Spectral gap of a quantum graph with 14 vertices and 16 wires

The wires are AC, AD, BK, CF, DG, FH, GJ, GL, HM of length 1; AB, CE, HI of length 2; BE, DI, EF, IN of length 3. The Hamiltonian is −d²/dx², with ψ continuous and outgoing slopes that add up to zero at each vertex, so λ₁ = 0. Bound the gap λ₂. Which wire's length matters most?

Bounds are rounded outwards (lower ones down, upper ones up). Percentages and ratios come from the printed bounds.

Cutting BK, DG, GJ, GL, HM or IN disconnects the graph, so rearrangement compares it only with an interval of the same length 27 (Nicaise): λ₂ ≥ π²/729 ≥ 0.0135.

From above, take ψ linear on each wire, with A = −2, B = −4, C = −2, D = 0, E = −3, F = −1, G = 0, H = 1, I = 5, J = 0, K = −4, L = 0, M = 1, N = 8.

wire | ℓ | ∫ψ′² | ∫ψ | ∫ψ²
AB | 2 | 2 | −6 | 56/3
AC | 1 | 0 | −2 | 4
AD | 1 | 4 | −1 | 4/3
BE | 3 | 1/3 | −21/2 | 37
BK | 1 | 0 | −4 | 16
CE | 2 | 1/2 | −5 | 38/3
CF | 1 | 1 | −3/2 | 7/3
DG | 1 | 0 | 0 | 0
DI | 3 | 25/3 | 15/2 | 25
EF | 3 | 4/3 | −6 | 13
FH | 1 | 4 | 0 | 1/3
GJ | 1 | 0 | 0 | 0
GL | 1 | 0 | 0 | 0
HI | 2 | 8 | 6 | 62/3
HM | 1 | 0 | 1 | 1
IN | 3 | 3 | 39/2 | 129
all | 27 | 65/2 | −2 | 281

With its mean removed, λ₂ ≤ (65/2)/(281 − (−2)²/27) = 1755/15166 ≤ 0.1158.

On all such functions, ∫ψ′² − 0.111∫ψ² has the diagonal (2.352, 1.611, 2.352, 2.148, 0.8707, 2.148, 2.889, 2.352, 0.8707, 0.963, 0.963, 0.963, 0.963, 0.2223) and the off-diagonals −1.0185 for ℓ = 1, −0.537 for ℓ = 2 and −0.3888 for ℓ = 3. Of its pivots 2.35, 1.49, 1.87, 1.55, 0.549, 0.530, 1.94, 0.144, −5.40, 0.717, 1.44, 0.214, 0.416, 0.0077, one is negative, so these functions' gap exceeds 0.111. The rest of a general ψ vanishes at the vertices, adds its energy without a cross term, and costs at least π²/9. By Cauchy–Schwarz, 1/λ₂ ≤ 1/0.111 + 9/π², so λ₂ ≥ 0.1007. Dividing the wires into equal elements, the same two arguments give:

length | nodes | lower | upper | width/upper | time
1 | 25 | 0.1054 | 0.1066 | 1.1% | 1 ms
1/2 | 52 | 0.10558 | 0.10587 | 0.27% | 3 ms
1/4 | 106 | 0.105621 | 0.105692 | 0.067% | 7 ms
1/8 | 214 | 0.105630 | 0.105649 | 0.018% | 40 ms

On a wire of length ℓ, a solution of energy k² is fixed by its end values, which allows an exact count. The number of levels below k² is Σ⌊kℓ/π⌋ plus the number of negative Gaussian pivots of the vertex matrix with diagonal Σ cot kℓ and off-diagonals −1/sin kℓ.

Here every kℓ is below π, so only the pivots count.

k | pivots, A to N | count
0.32501 | 7.25, 4.58, 5.79, 4.78, 1.68, 1.60, 5.97, 0.339, −22.8, 2.19, 4.41, 0.674, 1.30, 3.4×10⁻⁵ | 1
0.32502 | 7.25, 4.58, 5.79, 4.78, 1.68, 1.60, 5.97, 0.337, −22.9, 2.19, 4.41, 0.674, 1.30, −6.0×10⁻⁵ | 2

The count alone gives 0.1056315 ≤ λ₂ ≤ 0.1056381, and its lower bound is 7.8 times the first one.

Shortening a wire cannot lower λ₂. Here each in turn loses a length of 1/2.

wire | trial ψ at its vertices | new λ₂ ≥ | new λ₂ ≤ | change of midpoint
DI | 0, 5 | 0.11060 | 0.11061 | +4.7%
HI | 1, 5 | 0.11234 | 0.11235 | +6.4%
IN | 5, 8 | 0.11666 | 0.11667 | +10%
AB | −2, −4 | 0.10940 | 0.10941 | +3.6%
AD | −2, 0 | 0.11075 | 0.11076 | +4.8%
EF | −3, −1 | 0.10776 | 0.10777 | +2.0%
FH | −1, 1 | 0.11326 | 0.11327 | +7.2%
BE | −4, −3 | 0.10851 | 0.10852 | +2.7%
CE | −2, −3 | 0.10782 | 0.10783 | +2.1%
CF | −2, −1 | 0.10745 | 0.10746 | +1.7%
AC | −2, −2 | 0.10621 | 0.10622 | +0.55%
BK | −4, −4 | 0.10839 | 0.10840 | +2.6%
DG | 0, 0 | 0.10566 | 0.10567 | +0.03%
GJ | 0, 0 | 0.10565 | 0.10566 | +0.02%
GL | 0, 0 | 0.10565 | 0.10566 | +0.02%
HM | 1, 1 | 0.10589 | 0.10590 | +0.25%

Among these, the largest rise is 10%, for IN.